Bounds on He₄⁶⁺ (R × 3R/2 rectangle, R = 1.25 bohr) carried over from other molecules

Two electrons move in the continuum around fixed nuclei: He(1), He(2), He(3) and He(4) go round a rectangle, whose side He(1)–He(2) is R and whose side He(2)–He(3) is 3R/2, where R = 1.25. In atomic units Ĥ = h₁ + h₂ + 1/r₁₂, with h = −∇²/2 − 2/r_He(1) − 2/r_He(2) − 2/r_He(3) − 2/r_He(4). Energies omit the nuclear repulsion, 2·4/1.25 + 2·4/1.875 + 2·4/2.253 ≈ 14.217. The point group is D2h, with He(1) at (−0.94, −0.63, 0), He(2) at (−0.94, 0.63, 0), He(3) at (0.94, 0.63, 0) and He(4) at (0.94, −0.63, 0). How well do certified results for other charges and sizes bound the energy E of its lowest singlet and triplet, with no new integral?

Bounds are rounded outwards (lower ones down, upper ones up), with L/κ and its weighted sum rounded down and the cost of missing charge up. Percentages come from the printed numbers.

Let another molecule have the certified lower bound L, and fit on some of these centres when enlarged κ times. Scaling gives κT − ΣZ/r + 1/r₁₂ ≥ L/κ with its charges Z, where T is the kinetic energy. Averaging over equivalent placings shares those charges out. From a library of solved molecules of comparable charge and size, a linear program picks some, with weights w that use no more repulsion than Ĥ has (Σw ≤ 1), and leave a share t = 1 − Σwκ ≥ 0 of T. If charges totalling z are missing once w is rounded down, they and tT are bounded like a hydrogenic atom, which costs z²/t for singlets and 5z²/(8t) for triplets. Then E is at least Σ wL/κ less that cost. Each row names a molecule, its charges and the centres that it is put on, and κ is the first two centres' distance here over that in the molecule (rounded up if irrational). The linear program is run with molecules of up to two, three and then four centres, and a run is left out if it closes under a tenth of the remaining gap to the direct upper bound below.

singlets of diatomics | L | κ | Z at He(1) | L/κ | w
Li₂⁴⁺ (3, 3) on He(1), He(3) | −10.670 | 2.25347/3 ≈ 0.75116 | 1.5 | −14.205 | 0.662
B₂⁸⁺ (5, 5) on He(1), He(3) | −29.508 | 2.25347/2 ≈ 1.12674 | 2.5 | −26.189 | 0.012
C₂¹⁰⁺ (6, 6) on He(1), He(3) | −43.354 | 2.25347/1.5 ≈ 1.50232 | 3 | −28.859 | 0.325
weighted sum |  | 0.9990428 | 1.998 | −19.0972 | 0.999

With z = 4·0.002 and t = 0.0009572, E ≥ −19.0972 − 0.0669 = −19.1641.

singlets of up to four centres | L | κ | Z at He(1) | L/κ | w
Li₂H₂⁶⁺ (3, 1, 3, 1) on He(1), He(2), He(3), He(4) | −13.965 | 1.25/1.25 = 1 | 2 | −13.965 | 1
weighted sum |  | 1 | 2 | −13.9650 | 1

No charge is missing, so E ≥ −13.9650. From above, the library's best singlet trial function for this shape, that of He₂H₂⁴⁺ (2, 1, 2, 1) on He(1), He(2), He(3), He(4), with κ = 5/6, has T ≤ 3.575, 1/r₁₂ ≤ 0.460 and Σ1/r ≥ 2.259 at He(1)/He(3) and 1.235 at He(2)/He(4), so E ≤ 3.575/(5/6)² + (0.460 − 4·2.259 − 4·1.235)/(5/6) ≤ −11.071.

triplets of diatomics | L | κ | Z at He(1) | L/κ | w
Li₂⁴⁺ (3, 3) on He(1), He(3) | −10.670 | 2.25347/3 ≈ 0.75116 | 1.5 | −14.205 | 0.662
B₂⁸⁺ (5, 5) on He(1), He(3) | −29.508 | 2.25347/2 ≈ 1.12674 | 2.5 | −26.189 | 0.012
C₂¹⁰⁺ (6, 6) on He(1), He(3) | −43.352 | 2.25347/1.5 ≈ 1.50232 | 3 | −28.857 | 0.325
weighted sum |  | 0.9990428 | 1.998 | −19.0966 | 0.999

With z = 4·0.002 and t = 0.0009572, E ≥ −19.0966 − 0.0418 = −19.1384.

triplets of up to four centres | L | κ | Z at He(1) | L/κ | w
Li₂H₂⁶⁺ (3, 1, 3, 1) on He(1), He(2), He(3), He(4) | −13.947 | 1.25/1.25 = 1 | 2 | −13.947 | 1
weighted sum |  | 1 | 2 | −13.9470 | 1

No charge is missing, so E ≥ −13.9470. From above, the library's best triplet trial function for this shape, that of He₂H₂⁴⁺ (2, 1, 2, 1) on He(1), He(2), He(3), He(4), with κ = 5/6, has T ≤ 3.958, 1/r₁₂ ≤ 0.406 and Σ1/r ≥ 2.341 at He(1)/He(3) and 1.205 at He(2)/He(4), so E ≤ 3.958/(5/6)² + (0.406 − 4·2.341 − 4·1.205)/(5/6) ≤ −10.834.

Solving this system directly shows the losses. In brackets is each bound's distance from the direct upper bound, relative to the ionization energy (the ion's ground energy, from a separate trial function, less this level's upper bound: −6.238 + 11.697 = 5.459 for ¹Ag, −6.238 + 11.417 = 5.179 for ³B₃u):

spin | direct enclosure | direct, without electron repulsion | carried lower bounds | carried upper bound
singlet | [−11.6977813, −11.6977596] | −12.478 (14%) | −19.1641 (137%), −13.9650 (42%) | −11.071 (11%)
triplet | [−11.41754425, −11.41753909] | −11.960 (10%) | −19.1384 (149%), −13.9470 (49%) | −10.834 (11%)